Masses 1, 2 and 5 with charges 1, 2 and 1 in a 3D trap, at coupling 0.2

In the 3D continuum (ħ = 1), with no exchange symmetry imposed,
H = p₁²/2 + p₂²/4 + p₃²/10 + r₁²/2 + r₂² + r₃²/2 + 0.4/r₁₂ + 0.2/r₁₃ + 0.4/r₂₃.
Bound the lowest energy E.

Final and intermediate bounds are rounded outwards (lower ones down, upper ones up), with their coefficients rounded in the safe direction. Gaps come from the printed bounds.

1. No repulsion. Dropping the positive repulsion leaves independent oscillators, so E ≥ (3/2)(1 + 1 + √5/5) ≥ 3.670.

2. Tangents. By convexity in r², g/r ≥ 3g/(2d) − gr²/(2d³):
d = 1.6: 0.4/r₁₂ ≥ 0.375 − 0.098r₁₂²/2
d = 1.6: 0.2/r₁₃ ≥ 0.1875 − 0.049r₁₃²/2
d = 1.3: 0.4/r₂₃ ≥ 0.4615 − 0.183r₂₃²/2
The potential is then at least 1.024 + Σ Kᵢⱼrᵢ·rⱼ/2, with K = [0.853, 0.098, 0.049; 0.098, 1.719, 0.183; 0.049, 0.183, 0.768].

3. A sum of squares. For symmetric B and the mass matrix M, Σ ‖(∇ⱼ + (Br)ⱼ)ψ‖²/(2mⱼ) ≥ 0 says that the kinetic energy plus r·BM⁻¹Br/2 is at least (3/2)Σ Bᵢᵢ/mᵢ. B = [0.91, 0.05, 0.03; 0.05, 1.84, 0.14; 0.03, 0.14, 1.93] leaves
K − BM⁻¹B = [0.02347, 0.00566, 0.00662; 0.00566, 0.01978, −0.00134; 0.00662, −0.00134, 0.01232],
which is diagonally dominant, hence nonnegative. Dropping it, E ≥ 1.024 + (3/2)(0.91 + 1.84/2 + 1.93/5) = 4.348.

4. A Gaussian trial state. In exp(−r·Cr/20), ⟨pᵢ²⟩ = 0.15Cᵢᵢ, and each Cartesian component has the covariance 5C⁻¹. A component of rᵢⱼ has the variance σ² = 5(C⁻¹ᵢᵢ + C⁻¹ⱼⱼ − 2C⁻¹ᵢⱼ), and ⟨1/rᵢⱼ⟩ = √(2/π)/σ. Take C = [9, 1, 0; 1, 18, 2; 0, 2, 19], whose leading minors are 9, 161, 3023, with C⁻¹ = [338, −19, 2; −19, 171, −18; 2, −18, 161]/3023.
Kinetic energy: 0.075(9 + 18/2 + 19/5) = 1.635
Trap: (15/2)(338 + 2·171 + 161)/3023 ≤ 2.0866
Repulsion: √(1209.2/π)·(0.4/√547 + 0.2/√495 + 0.4/√368) ≤ 0.9210
So E ≤ 1.635 + 2.0866 + 0.9210 ≤ 4.643.

Result: 4.348 ≤ E ≤ 4.643. The gap is 30.3% of the trial energy's rise above step 1, 0.973.

Second case. With no exchange symmetry imposed,
H = p₁²/2 + p₂²/4 + p₃²/10 + r₁²/2 + r₂² + r₃²/2 + 1/r₁₂ + 0.5/r₁₃ + 1/r₂₃.

1. No repulsion. As in the last case.

2. Tangents. By convexity in r², g/r ≥ 3g/(2d) − gr²/(2d³):
d = 1.7: 1/r₁₂ ≥ 0.8823 − 0.204r₁₂²/2
d = 1.7: 0.5/r₁₃ ≥ 0.4411 − 0.102r₁₃²/2
d = 1.5: 1/r₂₃ ≥ 1 − 0.297r₂₃²/2
The potential is then at least 2.3234 + Σ Kᵢⱼrᵢ·rⱼ/2, with K = [0.694, 0.204, 0.102; 0.204, 1.499, 0.297; 0.102, 0.297, 0.601].

3. A sum of squares. B = [0.82, 0.12, 0.08; 0.12, 1.71, 0.24; 0.08, 0.24, 1.67] leaves
K − BM⁻¹B = [0.01312, −0.00084, −0.00472; −0.00084, 0.01103, 0.00204; −0.00472, 0.00204, 0.00802],
which is diagonally dominant, hence nonnegative. Dropping it, E ≥ 2.3234 + (3/2)(0.82 + 1.71/2 + 1.67/5) ≥ 5.336.

4. A Gaussian trial state. Take C = [8, 1, 1; 1, 16, 3; 1, 3, 15], whose leading minors are 8, 127, 1823, with C⁻¹ = [231, −12, −13; −12, 119, −23; −13, −23, 127]/1823.
Kinetic energy: 0.075(8 + 16/2 + 15/5) = 1.425
Trap: (15/2)(231 + 2·119 + 127)/1823 ≤ 2.4521
Repulsion: √(729.2/π)·(1/√374 + 0.5/√384 + 1/√292) ≤ 2.0682
So E ≤ 1.425 + 2.4521 + 2.0682 ≤ 5.946.

Result: 5.336 ≤ E ≤ 5.946. The gap is 26.8% of the trial energy's rise above step 1, 2.276.

Third case. With no exchange symmetry imposed,
H = p₁²/2 + p₂²/4 + p₃²/10 + r₁²/2 + r₂² + r₃²/2 + 2/r₁₂ + 1/r₁₃ + 2/r₂₃.

1. No repulsion. As in the last case.

2. Tangents. By convexity in r², g/r ≥ 3g/(2d) − gr²/(2d³):
d = 2: 2/r₁₂ ≥ 1.5 − 0.25r₁₂²/2
d = 2: 1/r₁₃ ≥ 0.75 − 0.125r₁₃²/2
d = 1.7: 2/r₂₃ ≥ 1.7647 − 0.408r₂₃²/2
The potential is then at least 4.0147 + Σ Kᵢⱼrᵢ·rⱼ/2, with K = [0.625, 0.25, 0.125; 0.25, 1.342, 0.408; 0.125, 0.408, 0.467].

3. A sum of squares. B = [0.77, 0.15, 0.09; 0.15, 1.6, 0.37; 0.09, 0.37, 1.38] leaves
K − BM⁻¹B = [0.01923, 0.00784, 0.00311; 0.00784, 0.01212, −0.00362; 0.00311, −0.00362, 0.00957],
which is diagonally dominant, hence nonnegative. Dropping it, E ≥ 4.0147 + (3/2)(0.77 + 1.6/2 + 1.38/5) ≥ 6.783.

4. A Gaussian trial state. Take C = [7, 2, 1; 2, 15, 4; 1, 4, 12], whose leading minors are 7, 101, 1101, with C⁻¹ = [164, −20, −7; −20, 83, −26; −7, −26, 101]/1101.
Kinetic energy: 0.075(7 + 15/2 + 12/5) = 1.2675
Trap: (15/2)(164 + 2·83 + 101)/1101 ≤ 2.9360
Repulsion: √(440.4/π)·(2/√287 + 1/√279 + 2/√236) ≤ 3.6481
So E ≤ 1.2675 + 2.9360 + 3.6481 ≤ 7.852.

Result: 6.783 ≤ E ≤ 7.852. The gap is 25.6% of the trial energy's rise above step 1, 4.182.